The saturation field of the periodic Anderson model on the tetragonal lattice

Spin-½ electrons move on an infinite three-dimensional lattice. Each site i also has a second orbital, labelled i′. The bond vectors, in the lattice basis, are of two types:
  α (in the layers): (1,0,0), (0,1,0), with t = 1
  β (between layers): (0,0,1), with t = 0.5
Each site has six bonds.

  H = −Σ_bonds t T_ij + Σ_sites [U₂ d_i′ + ε′ n_i′ − v T_ii′],

with T_ij = Σ_σ (c†_iσ c_jσ + h.c.), n_i = n_i↑ + n_i↓ and d_i = n_i↑ n_i↓. Here U₂ = 2, ε′ = −0.5 and v = 2. There are n = 2 electrons per site. A field adds −ω times the total Sᶻ. What is the least ω = ω_c at which the state with all spins up is a ground state?

Bounds are rounded outwards (lower ones down, upper ones up), and Lanczos's values of Δ up. Percentages come from the printed bounds.

A lower bound on ω_c. The polarized state cannot hop, and is an eigenstate of H with energy −0.5 per site. If one flipped spin changes H by Δ, a dilute gas of them wins for ω < −Δ. Apply S⁻_i, summed over the cells R with phase exp(ik·R) at k = (π, π, π). Lanczos's recursion from this state has the diagonal elements 0, 4/13, 13597/71448, ≈0.36714, ≈−0.042651 and squared couplings 26, 5496/169, ≈31.201, ≈34.942. Numbers marked ≈ are rounded from exact fractions, which the later steps use. Two vectors give Δ = 2/13 − √(4/169 + 26) ≤ −4.9474, and further ones −7.4444, −8.6821 and −9.4878.
A larger basis has every configuration, up to translation, that H reaches in a few steps from a flip within one site. With 82 of them, the lowest Δ is about −4.512 at k = (0, 0, 0), −4.694 at (0, 0, π/2), −4.873 at (0, 0, π), −5.775 at (0, π, 0), −6.497 at (0, π, π), −7.643 at (π, π, 0) and −8.124 at (π, π, π). At k = (π, π, π) the proved bounds are:
steps | configurations | ω_c is at least
1 | 22 | 6.1261
2 | 82 | 8.1239
3 | 214 | 9.2670
4 | 450 | 9.9071
5 | 822 | 10.2842
The flip can also fall apart. A hole at k = (π, π, π) changes H by at most −5.6503, and a distant down electron at k = (0, 0, 0) by at most −5.5660, so ω_c ≥ 11.2163, which is better.

An upper bound. Spread the terms of one cell of H − ωSᶻ − μ Σ (n_i + n_i′) over equivalent places in a cluster operator h, or in several (I, II, …). The whole is then a positive sum of symmetric copies of these, so if all spins up is lowest in each, it is an exact ground state. The table has the least ω for which this was proved, with each type of term's total shared equally and with the shares optimized. In equal sharing, each of several clusters counts once for every symmetric copy that it has per cell. Sites are named by position, so 100 is the site at (1,0,0).
row | sites | bonds | equal weights | optimized | excess over 11.2163 | seconds
(a) | 000 010; 000 001 | 1α; 1β | 13.072 | 11.225 | 0.078% | 0.2
(b) | 000 001 010 | 1α 1β | 13.416 | 11.223 | 0.060% | 0.5
(c) | 000 001 010 011 | 2α 2β | 11.221 | 11.221 | 0.042% | 7
(d) | 000 001 010 100 | 2α 1β | 13.070 | 11.221 | 0.042% | 16

Row (a), with sites numbered from 1 as listed, has bonds α 12 in I and β 12 in II. At ω = 11.23 and μ = 0.042, take
  h on I = −1.309(T_11′ + T_22′)/2 − 2 T_12 + 1.307(d_1′ + d_2′)/2 − 0.354(n_1′ + n_2′)/2 − 0.027(n_1 + n_2)/2 − 8.805(Sᶻ_1 + Sᶻ_2)/2 − 7.35(Sᶻ_1′ + Sᶻ_2′)/2.
  h on II = −0.691(T_11′ + T_22′)/2 − 0.5 T_12 + 0.693(d_1′ + d_2′)/2 − 0.188(n_1′ + n_2′)/2 − 0.015(n_1 + n_2)/2 − 2.425(Sᶻ_1 + Sᶻ_2)/2 − 3.88(Sᶻ_1′ + Sᶻ_2′)/2.
All spins up has −8.4585 and −3.3555. With Sᶻ lower by ½, 1, 3/2, … the lowest levels exceed that by about 0.002, 0.002, 1.81, 3.52, 5.52, 7.45, 11.80, 16.16 on I; 0.001, 0.001, 0.73, 1.48, 2.56, 3.62, 4.95, 6.31 on II. So ω_c ≤ 11.23. The table's 11.225 has a separate certificate, not shown, with less rounded coefficients.

Result: 11.2163 ≤ ω_c ≤ 11.221. So no larger complex can lie more than 0.0047 per flip below the best of the trial states. The upper bound comes from row (c), by a separate certificate that is not shown.